Closed-form bounds for a C₂₄H₁₈ hydrocarbon with four hexagons in the Hubbard model

The molecule is C₂₄H₁₈, with the SMILES C=Cc1ccc2c(c1)cc(C=Cc1ccccc1)c1ccccc12. Its 24 carbons, numbered in that order, have one π orbital each, and the 27 bonds are 1–2–…–8, 9–10–…–18, 19–20–21–22–23–24, 3–8, 6–24, 7–9, 10–19, 13–18 and 19–24. The Hamiltonian is H = −t Σ hᵢⱼ + U Σ nᵢ↑nᵢ↓, where hᵢⱼ = Σσ (c†ᵢσ cⱼσ + h.c.) hops along a bond. Here t = 1 and U = 4, so energies are in units of t.

We bracket E₀, the lowest energy of this finite lattice model with 24 π electrons, from the bond graph and its spectrum. Working figures are rounded, while bounds come from interval arithmetic.

Bounds are rounded outwards (lower ones down, upper ones up), and working figures to the nearest. Gaps and percentages come from the printed bounds.

The graph is bipartite, with the 12 atoms 1, 3, 5, 7, 10, 12, 14, 16, 18, 20, 22 and 24 on one sublattice and 12 on the other, so by Lieb's theorem the ground state has spin 0. Its adjacency matrix A has no zero eigenvalues, and the eigenvalues are ±x, where y = x² solves y¹² − 27y¹¹ + 314y¹⁰ − … + 100 = 0. So x = 2.4896, 2.1560, 2.0566, 1.7421, 1.5711, 1.3384, 1.1728, 1 (twice), 0.8501, 0.6004 and 0.4131. Dropping the repulsion gives E₀ ≥ −2Σx ≥ −32.781.

Langer and Mattis's bound splits H − 24 by spin, into two copies of Tσ + Σsᵢ(nᵢσ − ½), where Tσ is one spin's hopping and sᵢ = 2nᵢ,−σ − 1 = ±1 is conserved. With s the diagonal matrix of those signs, each is at least −½tr√(A² + 1 − (As + sA)). Changing sign on one sublattice reverses only the last term, so by concavity it can be dropped:
E₀ ≥ 24 − tr√(A² + 1) ≈ 24 − 2(2.6829 + 2.3766 + 2.2868 + 2.0087 + 1.8624 + 1.6707 + 1.5413 + 2×1.4142 + 1.3125 + 1.1664 + 1.0820) = −17.6374, and the certified bound is E₀ ≥ −17.638.

Counting closed walks avoids the eigenvalues. From tr A² = 54, Jensen's inequality gives E₀ ≥ 24 − 24√(9/4 + 1) ≥ −19.267. The graph has 27 bonds, 37 two-bond paths, 51 three-bond paths, seven three-armed stars and four 6-cycles, so tr A⁴ = 2×27 + 4×37 = 202 and tr A⁶ = 2×27 + 12×37 + 6×51 + 12×7 + 12×4 = 936. The Gauss rule with these moments of y = x² has nodes at the roots of 483y² − 2889y + 2435, 1.0151 and 4.9662, with weights 16.4991 and 7.5009. It can only overestimate √(y + 1), whose fourth derivative is negative, so E₀ ≥ −17.743, which recovers 94% of the 1.629 that Jensen lost.

For upper bounds, let the two spins fill the negative levels of −A with opposite staggered potentials ±Δ. At Δ = 1.5, with ω = √(x² + Δ²), each eigenvalue ±x contributes −x²/ω to the hopping energy and Δ/ω to the total staggered moment.

x | eigenvalues | ω | x²/ω | Δ/ω
2.4896 | 2 | 2.9066 | 2.1324 | 0.5161
2.1560 | 2 | 2.6265 | 1.7698 | 0.5711
2.0566 | 2 | 2.5455 | 1.6616 | 0.5893
1.7421 | 2 | 2.2989 | 1.3202 | 0.6525
1.5711 | 2 | 2.1722 | 1.1363 | 0.6905
1.3384 | 2 | 2.0103 | 0.8911 | 0.7462
1.1728 | 2 | 1.9041 | 0.7224 | 0.7878
1.0000 | 4 | 1.8028 | 0.5547 | 0.8320
0.8501 | 2 | 1.7241 | 0.4192 | 0.8700
0.6004 | 2 | 1.6157 | 0.2231 | 0.9284
0.4131 | 2 | 1.5558 | 0.1097 | 0.9641

The hopping energy is −22.9904, and the moment per atom is m = 0.74833. Each atom's double occupancy is (1 − mᵢ²)/4, and uneven moments only lower the total, so this spin-density wave's repulsion is at most 24(1 − m²) ≈ 10.5601, and E₀ ≤ −12.430. A self-consistent unrestricted determinant reaches −12.476, with |n↑ − n↓| = 0.87 (1), 0.78 (8, 9, 12), 0.77 (2, 4, 11, 14, 18), 0.76 (5, 15, 16, 17, 20, 21, 22, 23), 0.68 (6, 10, 19, 24) and 0.67 (3, 7, 13) on the atoms in brackets.

A product of singlets puts the six-electron ground state on the hexagons {3, 4, 5, 6, 7, 8}, {13, 14, 15, 16, 17, 18} and {19, 20, 21, 22, 23, 24} (at most −3.6687 each) and the two-electron one on 1–2, 9–10 and 11–12 (2 − √8 = −0.8284 each). The other six bonds average to zero, so E₀ ≤ −13.491.

With the product of singlets, −17.638 ≤ E₀ ≤ −13.491, a gap of 31% of that state's binding energy from separate atoms. Redoing the closed-form constructions at other U, with Δ retuned (to 0, the free determinant, for U ≤ 2), gives:

U | E₀ ≥ | ≤ spin-density wave | ≤ product of singlets | gap to the best of these
0.5 | −29.958 | −29.780 | −27.122 | 0.60%
1 | −27.474 | −26.780 | −24.487 | 2.6%
2 | −23.373 | −20.780 | −19.936 | 12%
8 | −11.399 | −6.599 | −7.560 | 51%
16 | −6.404 | −3.355 | −3.919 | 63%